Eight s and d bosons between the U(5) and SU(3) limits: the lowest L = 0 level

In the interacting boson model of a nucleus, eight bosons occupy one s and five d states. With n_d the number of d bosons, d̃_m = (−1)^m d_(−m) and T_k = [d† × d̃] coupled to rank k,
H = 15 n_d − Q·Q − n_d², Q = d†s + s†d̃ − (√7/2) T₂,
in units of the quadrupole strength. Bound E, the lowest energy with angular momentum L = 0.

After allowing for any numerical error, bounds are rounded outwards (lower ones down, upper ones up), and gaps come from the printed numbers. In the pair matrices, diagonal elements are rounded down, and the others away from zero.

Q is a generator of SU(3), and Q·Q = C/2 − 3L(L + 1)/8, with the Casimir C = λ² + μ² + λμ + 3λ + 3μ. So at L = 0, H = f − 0.5 C, with f = 15 n_d − n_d², and E is at least the sum of the parts' minima. This L allows the d-boson seniorities τ = 0, 3, 6 with n_d = τ, τ + 2, …, and f is least at n_d = 0, τ = 0. With C ≤ 16·19 (at λ = 16, μ = 0), E ≥ 0 − 152 ≥ −152.00.

H is also a sum over 28 pairs, once one-body terms are shared among 7 partners. On the pair states (s², d²) of spin 0, (sd, d²) of spin 2 and d² of spin 4, the pair Hamiltonian, rounded so that its lowest eigenvalues can only fall, is [−1.4286, −4.4722; −4.4722, −2.2858], [−1.1072, 3.7417; 3.7417, 1.9642] and 0.2142, with lowest eigenvalues ≥ −6.3499, −3.6161 and 0.2142. So E ≥ 28·(−6.3499) ≥ −177.80. Fixing ⟨L·L⟩ = 0 gives −121.48. That optimum is no state, since its unrounded moments give ⟨|d†s − s†d̃|²⟩ ≈ −62 and ⟨T₃·T₃⟩ ≈ −11.

Squares of one-body operators can't be negative, so they can be subtracted from H first, as can any multiple of L·L, which vanishes in this sector. The best choice, rounded, is O₁†·O₁ + 0.409 L·L, with O₁ = −0.36 d†s + 0.56 s†d̃ + 0.11 (√7/2) T₂. The pair matrices become [−1.6138, −3.5706; −3.5706, 1.7831], [−2.0414, 3.7005; 3.7005, 3.6305] and −3.8667, with lowest eigenvalues ≥ −3.8694, −3.8677 and −3.8667. So E ≥ 28·(−3.8694) ≥ −108.35. Unrounded, the bound is −108.31. Reoptimized, it falls to −112.24 without the squares of rank 2, while any other one kind can be left out to these digits.

The lowest L = 0 states of the three symmetry limits, and diagonalization (105 states), give upper bounds. The relaxations' moments are uncertified.
source | bound on E | ⟨n_d⟩ | ⟨n_d²⟩ | ⟨Q·Q⟩
U(5) vibrator | ≤ −39.99 | 0 | 0 | 40.00
O(6) γ-soft rotor | ≤ −75.19 | 3.11 | 12.06 | 109.81
SU(3) rotor | ≤ −104.13 | 4.98 | 26.80 | 152.00
diagonalization | ≤ −105.95 | 4.32 | 21.21 | 149.60
with squares (30 ms) | ≥ −108.31 | 4.23 | 22.54 | 149.28
pairs and L·L (20 ms) | ≥ −121.48 | 3.73 | 29.81 | 147.56
So −108.31 ≤ E ≤ −105.95, with the lower bound from the unrounded squares, which aren't printed. Relative to the quadrupole energy 149.60, the gaps are 31% for the separate Casimirs, 10% for pairs with ⟨L·L⟩ fixed and 1.6% with squares.

Two lower bounds and the upper bound, for even L up to 8:
L | Casimirs | with squares | E ≤
0 | −152.00 | −108.31 | −105.95
2 | −135.75 | −105.86 | −103.06
4 | −118.50 | −100.12 | −96.49
6 | −100.25 | −91.07 | −86.48
8 | −81.00 | −78.71 | −73.28
E(2) − E(0) lies between 0.09 and 5.25, and the ratio [E(4) − E(0)]/[E(2) − E(0)] between 1.56 and 105.12.